Ising model on the pyrochlore lattice, with J₁, J₂, J₃, J₃′, J₄ and h

The infinite pyrochlore lattice has sites (0,0,0), (1,1,0), (1,0,1), (0,1,1), repeated with periods (2,2,0), (2,0,2) and (0,2,2), with metric R² = x² + y² + z². Each site has a spin σ = ±1, and H = Σ J σᵢσⱼ − Σ h σᵢ, counting each pair once, with couplings labelled by symmetry class.

class | R² | example | pairs per site
1 | 2 | (0,0,0) to (1,1,0) | 3
2 | 6 | (0,0,0) to (2,−1,1) | 6
3 | 8 | (0,0,0) to (−2,2,0), no site at its midpoint | 3
3′ | 8 | (0,0,0) to (2,2,0), a site at its midpoint | 3
4 | 10 | (0,0,0) to (−3,1,0) | 6

Bound the ground-state energy per site, E₀, for (J₁, J₂, J₃, J₃′, J₄, h) = (4, −1, 2, 2, 1, 30) and (4, 3, 2, 3, 3, 1).

With spatial averages M = ⟨σ⟩ and C = ⟨σᵢσⱼ⟩, the energy per site is E = 3J₁C₁ + 6J₂C₂ + 3J₃C₃ + 3J₃′C₃′ + 6J₄C₄ − hM. An inequality that holds in every state of a small cluster can be averaged over all the cluster's symmetry images. That makes it a linear constraint on these moments in any configuration, periodic or not. Below, a, b, c, … are the values on a cluster's sites, in order, and brackets give the classes of their pairs. Each step adds a constraint that the last optimum violates, and minimizes E again. The steps were picked from a wider search, with the final certificate known.

For (4, −1, 2, 2, 1, 30), E = −30M + 12C₁ − 6C₂ + 6C₃ + 6C₃′ + 6C₄. Term by term, E ≥ −66 at the moments (M, C₁, C₂, C₃, C₃′, C₄) = (1, −1, 1, −1, −1, −1).
On the pair a (0,0,0), b (1,1,0) [in class 1], L₁ = ⟨(1−a)(1−b)⟩ = 1 − 2M + C₁ ≥ 0. It was −2 at the last optimum; now linear programming gives E ≥ −42 at (1, 1, 1, −1, −1, −1).
On (0,0,0), (2,2,0) [in class 3′], L₂ = ⟨(1−a)(1−b)⟩ = 1 − 2M + C₃′ ≥ 0. It was −2; now E ≥ −36 at (0, −1, 1, −1, −1, −1).
On the triangle a (0,0,0), b (1,1,0), c (2,−1,1) [ab in class 1; ac, bc in 2], ⟨(a+b−c)²⟩ = 3 + 2C₁ − 4C₂ ≥ 1, as the sum is odd, so L₃ = 1 + C₁ − 2C₂ ≥ 0. It was −2; now E ≥ −30 at (1, 1, 1, −1, 1, −1).
On (0,0,0), (−3,1,0) [in class 4], L₄ = ⟨(1−a)(1−b)⟩ = 1 − 2M + C₄ ≥ 0. It was −2, but (0, −1, 0, −1, −1, −1) still reaches −30.
On (0,0,0), (2,2,0), (2,0,2) [bc in 3; ab, ac in 3′], (a+b+c)² ≥ 1 gives L₅ = 1 + C₃ + 2C₃′ ≥ 0. It was −2; now E ≥ −24 at (1/2, 0, 1/2, −1, 0, 0).
On (2,2,0), (0,1,1), (2,0,2) [ab, bc in 2; ac in 3], (a−b+c)² ≥ 1 gives L₆ = 1 − 2C₂ + C₃ ≥ 0. It was −1, but (0, −1, 0, −1, 0, −1) still reaches −24.
On (0,0,0), (−3,1,0), (0,1,1) [ac in 1; ab, bc in 4], (a+b+c)² ≥ 1 gives L₇ = 1 + C₁ + 2C₄ ≥ 0. It was −2; now E ≥ −22 at (1/3, −1/3, 1/3, −1/3, −1/3, −1/3).
On the rectangle a (2,−2,0), b (3,−1,0), c (0,0,0), d (1,1,0) [ab, cd in 1; ac, bd in 3; ad, bc in 4], ⟨(a+b+c+d−1)²⟩ = 5 − 8M + 4C₁ + 4C₃ + 4C₄ ≥ 1, so L₈ = 1 − 2M + C₁ + C₃ + C₄ ≥ 0. It was −2/3; now E ≥ −18 at (1/2, 0, 1/2, 0, 0, 0).
The certificate is E + 18 = 3L₁ + 6L₂ + 3L₃ + 6L₈, in which no term is negative. From above, a search of periodic cells suggests σ = −1 only at (0,0,0), (2,3,1), (3,1,2), (1,2,3), with periods (4,0,0), (0,4,0), (0,0,4) (16-site cell). Per cell 24 of 48, 24 of 96, 24 of 48, 24 of 48 and 48 of 96 pairs are antiparallel, which matches the optimum, so E₀ = −18.
Relative to the ordering energy (a uniformly random configuration’s energy minus this one’s), 18, the gap went 267%, 133%, 100%, 67%, 67%, 33%, 33%, 22%, 0, and dropping one constraint reopens it to 33% (L₁), 17% (L₂), 13% (L₃) or 22% (L₈). For general couplings the multipliers are (h − 6J₃′ − 12J₄)/2 on L₁, 3J₃′ on L₂, (6J₁ − 6J₂ − 6J₃ + 6J₃′ + 12J₄ − h)/4 on L₃, (12J₄ + h − 6J₁ − 6J₂ − 6J₃ − 6J₃′)/4 on L₄, (6J₃ + h − 6J₁ − 6J₂ − 6J₃′ − 12J₄)/4 on L₆ and (6J₁ + 6J₂ + 6J₃ + 6J₃′ + 12J₄ − h)/4 on L₈. Varying h alone, the proof holds for 30 ≤ h ≤ 42.

For (4, 3, 2, 3, 3, 1), E = −M + 12C₁ + 18C₂ + 6C₃ + 9C₃′ + 18C₄. With L₁ to L₈, E ≥ −71/2 at (−1/2, −1, −1, −1, 0, 0).
On a (−1,0,−1), b (0,0,0), c (−3,1,0), d (−1,3,0), e (0,1,1) [ab, be in 1; ac, ae, de in 2; cd in 3′; ad, bc, bd, ce in 4], ⟨(a+b+c+d+e)²⟩ = 5 + 4C₁ + 6C₂ + 2C₃′ + 8C₄ ≥ 1, so L₉ = 2 + 2C₁ + 3C₂ + C₃′ + 4C₄ ≥ 0. It was −3; now E ≥ −179/8 at (−1/8, −1, −1, −1, 0, 3/4).
On a (2,1,−1), b (1,2,−1), c (0,0,0), d (3,3,0), e (1,0,1), f (0,1,1), g (3,2,1), k (2,3,1), l (2,0,2), m (3,1,2), o (0,2,2), p (1,3,2), add these lines, whose means follow the arrows:
  8(ef + gk) + 6(el + fo + gm + kp) + 4(ab + lm + op) − 2(ce + cf + dg + dk) → 44C₁
  6(ae + ag + bf + bk + em + eo + fl + fp + gl + gp + km + ko) − (ac + ad + bc + bd) → 68C₂
  8(eg + fk) + 4(lo + mp) → 24C₃
  6(af + ak + be + bg) − (cl + co + dm + dp) → 20C₃′
  8(ek + fg) + 6(ep + fm + go + kl) + 5(al + am + bo + bp) + 4(lp + mo) → 68C₄
  4(ao + ap + bl + bm) − 2(cg + ck + cm + cp + de + df + dl + do) → 0, in a further class 5, with R² = 14
Over 2¹² states the least sum is −32, so L₁₀ = 8 + 11C₁ + 17C₂ + 6C₃ + 5C₃′ + 17C₄ ≥ 0. It was −53/4; now E ≥ −219/17 at (0, −1, −15/17, 1, −1, 1).
On a (2,0,−2), b (3,0,−1), c (2,1,−1), d (2,−2,0), e (3,−1,0), f (0,0,0), g (4,0,0), k (1,1,0), l (2,2,0), m (2,−1,1), o (1,0,1), p (2,0,2), add:
  2(ab + ac + bc + be + bg + ck + cl + de + dm + eg + em + fk + fo + kl + ko + mo + mp + op) → 36C₁
  3(ae + ak + bd + bl + cf + cg + do + ep + fm + gm + kp + lo) + 2(bk + bm + ce + co + eo + km) → 48C₂
  2(ad + af + bo + cm + df + ek + gl + gp + lp) → 18C₃
  6(ag + al + dg + dp + fl + fp) → 36C₃′
  4(am + ao + bf + bp + cd + cp + dk + ef + el + gk + go + lm) → 48C₄
Over 2¹² states the least sum is −30, so L₁₁ = 5 + 6C₁ + 8C₂ + 3C₃ + 6C₃′ + 8C₄ ≥ 0. It was −52/17; now E ≥ −309/29 at (6/29, 1, −1, 13/29, −17/29, −3/29).
On a (2,0,−2), b (2,−2,0), c (3,−1,0), d (0,0,0), e (4,0,0), f (1,1,0), g (2,2,0), k (2,−1,1), l (1,0,1), add:
  2kl + bk + ce + ck + dl + fg + fl → 8C₁
  3(ek + gl) + 2(ac + af) + bl + cl + dk + fk → 14C₂
  2eg + ab + ad → 4C₃
  5(ae + ag) + 2(be + dg) → 14C₃′
  4(ak + al) + 3(el + gk) + 2(cg + ef) + bf + cd → 20C₄
Over 2⁹ states the least sum is −12, so L₁₂ = 6 + 4C₁ + 7C₂ + 2C₃ + 7C₃′ + 10C₄ ≥ 0. It was −36/29; now E ≥ −624/59 at (15/59, 32/59, −1, 37/59, −29/59, 6/59).
On the sites of L₁₁, add:
  −4(a + b + c + d + e + f + g + k + l + m + o + p) → −48M
  4(bc + be + ck + em + ko + mo) + 3(ab + ac + bg + cl + de + dm + eg + fk + fo + kl + mp + op) → 60C₁
  4(ae + ak + bd + bk + bl + bm + ce + cf + cg + co + do + eo + ep + fm + gm + km + kp + lo) → 72C₂
  4(bo + cm + ek) + 2(ad + af + df + gl + gp + lp) → 24C₃
  6(ag + al + dg + dp + fl + fp) → 36C₃′
  5(am + ao + bf + bp + cd + cp + dk + ef + el + gk + go + lm) → 60C₄
Over 2¹² states the least sum is −36, so L₁₃ = 3 − 4M + 5C₁ + 6C₂ + 2C₃ + 3C₃′ + 5C₄ ≥ 0. It was −60/59; now E ≥ −609/59 at (0, 32/59, −1, 37/59, −29/59, 6/59).
On a (2,1,−1), b (1,2,−1), c (0,0,0), d (1,1,0), e (2,2,0), f (3,3,0), g (1,0,1), k (0,1,1), l (3,2,1), m (2,3,1), o (2,0,2), p (3,1,2), r (0,2,2), s (1,3,2), add:
  16(ab + gk + lm) + 8(go + kr + lp + ms) + 2(ad + ae + bd + be + dg + dk + el + em + op + rs) − 4(cg + ck + fl + fm) → 84C₁
  16(ag + al + bk + bm) + 8(gp + gr + ko + ks + lo + ls + mp + mr) + 2(dl + dm + eg + ek) + do + dr + ep + es − 4(ac + af + bc + bf) → 124C₂
  16(gl + km) + 6(or + ps) + dp + ds + eo + er → 48C₃
  16(ak + am + bg + bl) → 64C₃′
  16(gm + kl) + 8(ao + ap + br + bs + gs + kp + lr + mo) + 2(os + pr) → 100C₄
  8(ar + as + bo + bp) − 4(cl + cm + cp + cs + fg + fk + fo + fr) → 0, in class 5
Over 2¹⁴ states the least sum is −60, so L₁₄ = 15 + 21C₁ + 31C₂ + 12C₃ + 16C₃′ + 25C₄ ≥ 0. It was −142/59; now E ≥ −1665/169 at (0, −1/169, −27/169, 41/169, −59/169, −49/169).
The certificate is E + 1665/169 = (479/1352)L₉ + (63/169)L₁₀ + (47/676)L₁₁ + (37/104)L₁₂ + (1/4)L₁₃ + (33/169)L₁₄. Take σ = −1 only where 2x + y ≡ 0, 1 mod 4 (8-site cell). Per cell 16 of 24, 16 of 48, 16 of 24, 16 of 24 and 32 of 48 pairs are antiparallel, and the moments are (0, −1/3, 1/3, −1/3, −1/3, −1/3), so −1665/169 ≤ E₀ ≤ −9. The gap, (479/1352)·(2/3) + (63/169)·(2/3) + (37/104)·(2/3) + (33/169)·(2/3) = 144/169, comes from L₉ = 2/3, L₁₀ = 2/3, L₁₂ = 2/3 and L₁₄ = 2/3. The search did not close it.
Relative to the ordering energy, 9, the gap went 294%, 149%, 43%, 18%, 18%, 15%, 9.5%, and dropping one constraint widens it to 12% (L₉), 25% (L₁₀), 9.7% (L₁₁), 17% (L₁₂), 13% (L₁₃) or 15% (L₁₄). The simpler choice of σ = −1 only where x ≡ 0 mod 2 (4-site cell) has moments (0, −1/3, −1/3, 1, 1, −1/3), so the certificate's nonzero terms are L₁₀ = 4, L₁₁ = 20/3, L₁₂ = 8, L₁₃ = 8/3 and L₁₄ = 52/3, and it lies (63/169)·4 + (47/676)·(20/3) + (37/104)·8 + (1/4)·(8/3) + (33/169)·(52/3) = 1496/169 above the lower bound.

The searches whose results were kept took 3 s.